Certifying the spin gap of a C₁₂H₁₂ non-Kekulé diradical with one pentagon in the Hubbard model

The molecule is C₁₂H₁₂, with the SMILES [CH2]C=C(C=C)C1=CC(=C)C([CH2])=C1. Its 12 carbons, numbered in that order, have one π orbital each, and the 12 bonds are 1–2–3–4–5, 6–7–8–9, 10–11, 3–6, 6–12, 8–10 and 10–12. The Hamiltonian is H = −t Σ hᵢⱼ + U Σ nᵢ↑nᵢ↓, where hᵢⱼ = Σσ (c†ᵢσ cⱼσ + h.c.) hops along a bond. Here t = 1 and U = 2, so energies are in units of t.

For 12 π electrons in this finite lattice model, E(S) is the lowest energy with total spin S. Which spin lies lowest, and by how much?

Bounds are rounded outwards (lower ones down, upper ones up). Gaps and ratios come from the rounded numbers.

The Hückel levels are −2.348, −1.845, −1 (three times), 0 (twice), 0.593, 1, 1.447, 2 and 2.154, so 12 free electrons leave an open shell, with two in the two orbitals at 0. That level is spanned by |1⟩ − |3⟩ + |5⟩ + |7⟩ − |9⟩ and |1⟩ − |3⟩ + |5⟩ − |11⟩ + |12⟩. The odd ring on atoms 6, 7, 8, 10 and 12 puts the graph outside Lieb's theorem. The table has the first four of the seven possible spins.

S | multiplets | free electrons | E(S) ≤ (Lanczos vector)
0 | 226,512 | −14.39 | −9.447
1 | 382,239 | −14.39 | −9.599
2 | 196,625 | −12.79 | −8.556
3 | 44,044 | −10.79 | −7.224

The trial states suggest Δ = E(0) − E(1) ≈ 0.152, but a positive lower bound on Δ needs a lower bound on E(0) above −9.599. We minimize ⟨H⟩ over moments for which ⟨A†B⟩ is a positive semidefinite matrix, and verify the dual solution in interval arithmetic. The sector enters as ⟨A†Z⟩ = 0 for Z = Σnᵢ − 12 and the total Sᶻ − S and S⁺, which annihilate a multiplet's top state. Moments are averaged over the four permutations of the atoms that preserve H. Rung 0 draws A and B from 1, cᵢσ, nᵢ, nᵢ↑nᵢ↓, cᵢ↑cᵢ↓ and the spins Sᵢ, and each later rung adds a family, all together with adjoints, spin-rotated images and i ↔ j.

rung | added | moments | seconds | E(0) ≥ | E(1) ≥ | Δ ≥ | Δ ≤
0 | – | 219 and 396 | 0.3 | −14.368 | −14.367 | −4.769 | 4.920
1 | nᵢ↓cᵢ↑ on the 12 atoms | 304 and 566 | 0.5 | −10.356 | −10.081 | −0.757 | 0.634
2 | Sᶻᵢcⱼ↑ + S⁻ᵢcⱼ↓ on the 12 bonds | 594 and 1169 | 1.9 | −9.916 | −9.798 | −0.317 | 0.351
3 | Sᶻᵢcₖ↑ + S⁻ᵢcₖ↓ on the 16 pairs i, k two bonds apart | 1215 and 2556 | 14 | −9.785 | −9.721 | −0.186 | 0.274
4 | c†ⱼ↓cᵢ↑cᵢ↓ on the 12 bonds | 1824 and 3829 | 34 | −9.775 | −9.712 | −0.176 | 0.265
5 | c†ᵢσ cⱼσ′ and cᵢσ cⱼσ′ on the 12 bonds | 2070 and 4491 | 58 | −9.762 | −9.696 | −0.163 | 0.249

No rung proves Δ > 0: the last leaves 0.315 between the bounds on E(0), which is 2.1 times the expected gap. The differences of each rung's two lower bounds, −0.275, −0.118, −0.064, −0.063 and −0.066 from rung 1 on, are only estimates, and rungs 1, 2, 3, 4 and 5 have the sign opposite to the trial states'.

Fixing Sᶻ = 0 alone could never prove this order, since the triplet has such a component too. At rung 2 the bound with no condition on the spin is −9.934, against −9.916 for S = 0.

Some uncertified moments at rung 5, beside the symmetry-averaged trial states', are:

moment | S = 0, optimum | S = 0, trial | S = 1, optimum | S = 1, trial
⟨Sᶻ₁⟩ | 0.000 | 0.000 | 0.151 | 0.165
⟨Sᶻ₂⟩ | 0.000 | 0.000 | −0.047 | −0.058
⟨Sᶻ₃⟩ | 0.000 | 0.000 | 0.145 | 0.166
⟨Sᶻ₆⟩ | 0.000 | 0.000 | −0.049 | −0.071
⟨Sᶻ₇⟩ | 0.000 | 0.000 | 0.198 | 0.213
⟨Sᶻ₈⟩ | 0.000 | 0.000 | −0.035 | −0.048
⟨Sᶻ₉⟩ | 0.000 | 0.000 | 0.185 | 0.181
⟨h₁₂⟩ | 1.496 | 1.421 | 1.511 | 1.530
⟨h₂₃⟩ | 0.972 | 1.054 | 0.956 | 0.942
⟨h₃₆⟩ | 0.943 | 0.619 | 0.934 | 0.923
⟨h₆₇⟩ | 1.056 | 1.181 | 1.055 | 1.067
⟨h₇₈⟩ | 1.035 | 0.962 | 1.016 | 1.000
⟨h₈₉⟩ | 1.338 | 1.428 | 1.346 | 1.394
⟨h₈,₁₀⟩ | 0.702 | 0.653 | 0.697 | 0.655
electrons per orbital at −1.000 | 1.901 | 1.892 | 1.890 | 1.901
electrons per orbital at 0.000 | 0.995 | 0.988 | 0.996 | 1.000
electrons per orbital at 0.593 | 0.138 | 0.175 | 0.163 | 0.130
electrons per orbital at 1.000 | 0.103 | 0.110 | 0.103 | 0.101

For other values of U the first rungs give these lower bounds on Δ.

U | E(1) ≤ | E(0) ≤ | difference | rung 1 | rung 2 | rung 3
1 | −11.756 | −11.659 | 0.097 | −0.379 | −0.159 | −0.091
4 | −6.592 | −6.440 | 0.152 | −1.245 | −0.502 | −0.282
8 | −3.773 | −3.680 | 0.093 | −1.299 | −0.462 | −0.218
16 | −1.965 | −1.917 | 0.048 | −0.884 | −0.269 | −0.099